Lower bounds from spin-reflection positivity for a C₁₂H₁₀ non-Kekulé diradical with one square and one hexagon in the Pariser–Parr–Pople model

The molecule is C₁₂H₁₀, with the SMILES [CH2]C1=CC2=C1C(=C)C(=C)C=C2[CH2]. Its 12 carbons, numbered in that order, have one π orbital each, and the 13 bonds are 1–2–…–7, 8–9, 10–11–12, 2–5, 4–11, 6–8 and 8–10. The Hamiltonian is H = −t Σ hᵢⱼ + U Σ nᵢ↑nᵢ↓ + Σ Vᵢⱼ(nᵢ − 1)(nⱼ − 1), where hᵢⱼ = Σσ (c†ᵢσ cⱼσ + h.c.) hops along a bond. Here t = 2.4 eV and U = 11.13 eV. The geometry is idealized as flat, with bonds of 1.4 Å, regular rings and radial bonds from the rings. The last sum has each pair of atoms once. At r Å apart, Vᵢⱼ is the Mataga–Nishimoto form U/(1 + Ur/14.4) rounded to 0.01 eV, which at the shortest distances gives 5.35 eV at 1.40 Å, 4.40 eV at 1.98 Å and 3.87 eV at 2.425 Å.

E(M) is the lowest energy of this finite lattice model with 12 π electrons and Sᶻ = M, that is, with total spin at least M. We certify these energies and the spin gap.

Bounds are rounded outwards (lower ones down, upper ones up), unless marked ≈. Differences and percentages come from the printed numbers, and errors marked < are rounded up.

Atoms 1, 3, 5, 7, 8 and 11 form one sublattice, against six in the other, and we start from half the difference, M = 0. Exchange particles and holes for the down spins, with a sign on one sublattice. A state becomes a 924×924 matrix W, indexed by the occupations a of six up electrons and b of six down holes. H acts as L(W) = TW + WT + D∘W, where T is the spinless hopping, ∘ multiplies entries, and D(a, b) = ½Σᵢⱼ Vᵢⱼ(aᵢ − bᵢ)(aⱼ − bⱼ) with Vᵢᵢ = 11.13 eV. Moving one electron from atom 1 to 2 costs D = 11.13 − 5.35 = 5.78 eV. The matrix V has no eigenvalue below 4.40 eV, so the cross term −a·Vb is minus a Gram matrix.

Replacing a Hermitian W by |W| can't raise that term and changes no other, so some lowest state has W₀ ⪰ 0 (Lieb). If W ≻ 0 and L(W) ⪰ eW, then E(0) tr(W₀W) = tr(W₀L(W)) ≥ e tr(W₀W). This matrix form of Barta's bound needs only 924×924 factorizations for 853,776 amplitudes. The Hückel levels are ±6.031, ±4.330, ±3.738, ±2.107, ±1.162 and 0 (twice) eV. W = 1 has L(W) = 2T, so the lowest six give e ≈ 2×(−17.368) = −34.736 eV. The best determinant found gives −19.45638 eV and a converged Lanczos vector −21.32507 eV. Errors below are measured from the latter, as shares of the correlation energy between the two, 1.86869 eV.

The matrix exp(−βT) is a projected spin-density-wave state, and multiplying its entries by exp(−gD), a Jastrow factor, keeps it positive (β and g are in 1/eV). With tr W² = 1 and δ = 10⁻⁷ added to the diagonal, the largest e and the Rayleigh quotient bracket E(0) (a dash is below −100):

β | g = 0 | g = 0.02 | g = 0.05 | g = 0.07 | g = 0.1
0.15 | [−25.4, −16.4] | [−26.0, −15.4] | [−26.9, −13.9] | [−27.5, −12.9] | [−28.4, −11.3]
0.3 | [−89, −19.8] | [−33, −19.8] | [−23.5, −19.3] | [−24.1, −18.6] | [−25.2, −17.2]
0.4 | [–, −19.8] | [−65, −20.37] | [−23.2, −20.44] | [−23.0, −20.1] | [−24.1, −19.1]
0.7 | [–, −18.8] | [–, −19.8] | [−40, −20.82] | [−28.1, −21.02] | [−25.0, −20.71]
1.5 | [–, −17.4] | [–, −18.8] | [−68, −20.1] | [−52, −20.69] | [−41, −20.80]
3 | [–, −17.0] | [–, −18.4] | [–, −19.8] | [−93, −20.44] | [−80, −20.65]

The best lower bound here, at β = 0.4 and g = 0.07, errs by 90%, and the best upper bound, at β = 0.7 and g = 0.07, by 16%. Lanczos vectors grown from W = 1 needn't be positive, so δ is tuned for their lower bounds.

steps | least eigenvalue of W | δ | E(0) ≥ | error | E(0) ≤ | error
4 | −0.02 | 0.03 | −27.00 | 304% | −17.981 | 179%
8 | −0.005 | 0.03 | −23.53 | 118% | −20.903 | 23%
12 | −0.003 | 0.03 | −27.01 | 304% | −21.240 | 4.6%
16 | −0.001 | 0.01 | −25.62 | 230% | −21.311 | 0.75%
24 | −10⁻⁴ | 0.001 | −21.73 | 22% | −21.32482 | 0.013%
32 | −10⁻⁵ | 10⁻⁴ | −21.420 | 5.1% | −21.32507 | <0.0006%

After 108 Lanczos steps, W's eigenvalues begin 0.588, 0.568, 0.209, 0.186 and 0.178. With δ = 10⁻⁹ it proves −21.32508 ≤ E(0) ≤ −21.32507 eV, in 17 s. Other sectors go the same way.

M | size of W | free electrons | E(M) ≥ | E(M) ≤ | E(M) − E(M − 1)
0 | 924 | −34.736 | −21.3251 | −21.3250 | –
1 | 792 | −34.736 | −21.1526 | −21.1525 | [0.1724, 0.1726]
2 | 495 | −32.412 | −19.8691 | −19.8690 | [1.2834, 1.2836]
3 | 220 | −28.198 | −17.4181 | −17.4180 | [2.4509, 2.4511]
4 | 66 | −20.722 | −12.7309 | −12.7308 | [4.6871, 4.6873]
5 | 12 | −12.062 | −7.2452 | −7.2451 | [5.4856, 5.4858]
6 | 1 | 0.000 | 0.0000 | 0.0000 | [7.2451, 7.2452]

So the ground state is a singlet, and the lowest state of higher spin is 0.1724 to 0.1726 eV above it, against 0.000 eV for free electrons.